Levels of a potential that changes its power, bounded by its classical partition function

In the continuum in three dimensions, H = −∇² + V(r) (ħ = 1, mass ½), with V(r) = 30r⁴/(1 + r²). Bound the lowest level E for ℓ = 0, 1, 2, 3, 4, 5 and 10, from integrals of the Boltzmann factor e^(−tV). Errors, in brackets, are relative to the kinetic energy.

Bounds are rounded outwards (lower ones down, upper ones up). Errors come from the printed numbers, unless stated otherwise.

Dividing out r^ℓ makes each of these levels a ground state in D = 3 + 2ℓ dimensions. There the classical partition function is Z = cJ/t^(D/2), with J = ∫r^(D−1) e^(−tV) dr and c = 2^(1−D)/Γ(D/2). Golden–Thompson gives e^(−tE) ≤ Z for every t (Symanzik's bound). One can instead bound the kinetic energy by the density's entropy (log-Sobolev), and then use Gibbs' variational principle. That raises the bound to E ≥ (D ln(e/2) − ln Z)/t, which is exact for an oscillator. For comparison, Hardy's inequality gives E ≥ min[V + 0.25(D − 2)²/r²]. From above, ψ = e^(−tV/2) has the energy ⟨V⟩ + 0.25t²⟨V′²⟩, where V′ = 60r³(2 + r²)/(1 + r²)². Integrals are enclosed in interval arithmetic, and errors are measured from the middle of a validated node count's interval.

For ℓ = 0, D = 3, c = 1/(2√π) and 9.9288 < E < 9.9289, with a kinetic energy near 6.12.
- Hardy's inequality gives the minimum of V + 0.25/r², at r ≈ 0.42, so E ≥ 2.21 (126%).
- Symanzik, at t = 0.36: J ≈ 0.06837 and ln Z ≈ −2.416, so E ≥ 6.71 (53%).
- Log-Sobolev, at t = 0.25: J ≈ 0.095143, so tE is at least about 0.9206 + 1.5384, and E ≥ 9.836 (1.5%). Numerically, Gibbs' step causes 74% of the unrounded error.
- The trial state, at t = 0.23: ⟨V⟩ ≈ 4.034 and ⟨V′²⟩ ≈ 468.14, so E ≤ 10.23 (4.9%).

The log-Sobolev bound in the other sectors:
ℓ | c | t | J | ln Z | lower
1 | 1/(12√π) | 0.23 | 0.0403941 | −2.59215 | 17.940 (0.83%)
2 | 1/(120√π) | 0.22 | 0.025652 | −3.7235 | 26.688 (0.50%)
3 | 1/(1680√π) | 0.21 | 0.022464 | −4.7718 | 35.873 (0.31%)
4 | 1/(30240√π) | 0.205 | 0.023465 | −5.9254 | 45.369 (0.21%)
5 | 1/(665280√π) | 0.2 | 0.0298506 | −7.03053 | 55.098 (0.15%)
10 | 1/(28158588057600√π) | 0.192 | 0.49564 | −13.2652 | 105.847 (0.033%)

The other two lower bounds, the trial state's upper bound, and the true level with its uncertified kinetic energy:
ℓ | Hardy | Symanzik | trial state | E between | ⟨T⟩
1 | 9.0 (82%) | 12.3 (52%) | 18.32 (2.6%) | 18.0307 and 18.0308 | 11.0
2 | 17.1 (60%) | 18.3 (53%) | 27.02 (1.6%) | 26.7688 and 26.7689 | 16.1
3 | 25.9 (47%) | 24.8 (52%) | 36.16 (1.0%) | 35.9403 and 35.9404 | 21.4
4 | 35.1 (39%) | 31.4 (52%) | 45.61 (0.69%) | 45.4254 and 45.4255 | 26.8
5 | 44.7 (32%) | 38.3 (52%) | 55.30 (0.48%) | 55.1465 and 55.1466 | 32.2
10 | 95.1 (18%) | 74.5 (52%) | 105.928 (0.10%) | 105.8667 and 105.8668 | 59.9

Hardy beats Symanzik for ℓ = 3, 4, 5 and 10, but never beats log-Sobolev here.